Lattice gas on a chain with the infinite-range repulsion 81(2/3)ʳ, altered at short range

Each site of an infinite chain holds at most one classical particle, and every pair at distance r costs V(r) = 81(2/3)ʳ, except that V(1) = 24 and V(4) = 24. Bound the least energy per site, E₀, over all configurations of density θ = 2/9, 2/5, 3/7 or 5/7.

Bounds, including those on the terms of a sum, are rounded outwards (lower ones down, upper ones up) after allowing for numerical error, so even a round value can move by one in the last place. Gaps come from the printed bounds.

Number the particles along the chain. The distance from one to its k-th successor is an integer with mean k/θ. If a potential U is convex, Jensen's inequality says that it costs least when that distance takes only the two nearest integers. Summing over k gives Hubbard's lower bound.

Here V = 24, 36, 24, 24, 32/3, 64/9, … is not convex, as its second difference is −24 at r = 2 and −40/3 at r = 4. The greatest convex U below V differs from it in U(2) = 928/45, U(3) = 776/45, U(4) = 208/15 and U(5) = 472/45.

Another bound treats distances below R exactly, by a linear program over the frequencies of R-site windows. The positive tail can be dropped, or kept as a convex potential by extending it linearly inwards. For R = 5 the extension is 224/9, 64/3, 160/9 and 128/9 at r = 1, 2, 3 and 4, which leaves −8/9, 44/3, 56/9 and 88/9 for the windows. Hubbard's bound on the convex part is then added to theirs.

At θ = 2/9, k = 1 to 2 cost at least (U(4) + U(5))/2 ≥ 12.17777 and U(9) ≥ 2.10699 per particle. Each further 2 in k adds 9 to the distances, and all those terms add at least 0.41236. The sum, times θ, gives E₀ ≥ 3.2660. The most even pattern, 100010000 repeated, has E ≤ 4.4118. Repeating 110000010000100000 does better, with E ≤ 3.4596. So Hubbard's bound leaves a gap of 5.6% of that energy. The table gives the lower bounds from windows, with their gaps.

R | tail dropped | tail kept
5 | 0.6666 (81%) | 3.2265 (6.7%)
6 | 1.5999 (54%) | 3.2660 (5.6%)
8 | 2.6666 (23%) | 3.3313 (3.7%)
10 | 3.1358 (9.4%) | 3.3937 (1.9%)

So 3.3937 ≤ E₀ ≤ 3.4596.

At θ = 2/5, k = 1 to 2 cost at least (U(2) + U(3))/2 ≥ 18.933 and U(5) ≥ 10.488 per particle. Each further 2 in k adds 5 to the distances, and all those terms add at least 6.167. The sum, times θ, gives E₀ ≥ 14.235. The most even pattern, 10100 repeated, has E ≤ 18.734. Domains that repeat 1110000110000 on 13/20 and 1110000 on 7/20 of the chain do better, with E ≤ 16.195. So Hubbard's bound leaves a gap of 12%.

R | tail dropped | tail kept
5 | 9.600 (41%) | 15.800 (2.4%)
6 | 11.199 (31%) | 15.800 (2.4%)
8 | 14.913 (7.9%) | 15.879 (2.0%)
10 | 15.641 (3.4%) | 16.101 (0.58%)

So 16.101 ≤ E₀ ≤ 16.195.

At θ = 3/7, k = 1 to 3 cost at least (2U(2) + U(3))/3 ≥ 19.4962, (U(4) + 2U(5))/3 ≥ 11.6148 and U(7) ≥ 4.7407 per particle. Each further 3 in k adds 7 to the distances, and all those terms add at least 3.0576. The sum, times θ, gives E₀ ≥ 16.675. The most even pattern, 1010100 repeated, has E ≤ 23.533. Repeating 1110000 does better, with E ≤ 19.214. So Hubbard's bound leaves a gap of 13%.

R | tail dropped | tail kept
5 | 12.000 (38%) | 18.897 (1.6%)
6 | 13.523 (30%) | 18.897 (1.6%)
8 | 17.587 (8.5%) | 18.897 (1.6%)
10 | 18.791 (2.2%) | 19.098 (0.60%)

So 19.098 ≤ E₀ ≤ 19.214.

At θ = 5/7, k = 1 to 5 cost at least (3U(1) + 2U(2))/5 ≥ 22.6488, (U(2) + 4U(3))/5 = 17.92, (4U(4) + U(5))/5 ≥ 13.1911, (2U(5) + 3U(6))/5 ≥ 8.4622 and U(7) ≥ 4.7407 per particle. Each further 5 in k adds 7 to the distances, and all those terms add at least 6.3041. The sum, times θ, gives E₀ ≥ 52.333. The most even pattern, 1110110 repeated, has E ≤ 68.652. Repeating 1111100 does better, with E ≤ 66.426. So Hubbard's bound leaves a gap of 21%.

R | tail dropped | tail kept
5 | 48.857 (26%) | 66.238 (0.28%)
6 | 54.285 (18%) | 66.238 (0.28%)
8 | 61.735 (7.1%) | 66.238 (0.28%)
10 | 64.363 (3.1%) | 66.355 (0.11%)

So 66.355 ≤ E₀ ≤ 66.426.

The linear programs took 0.7 s.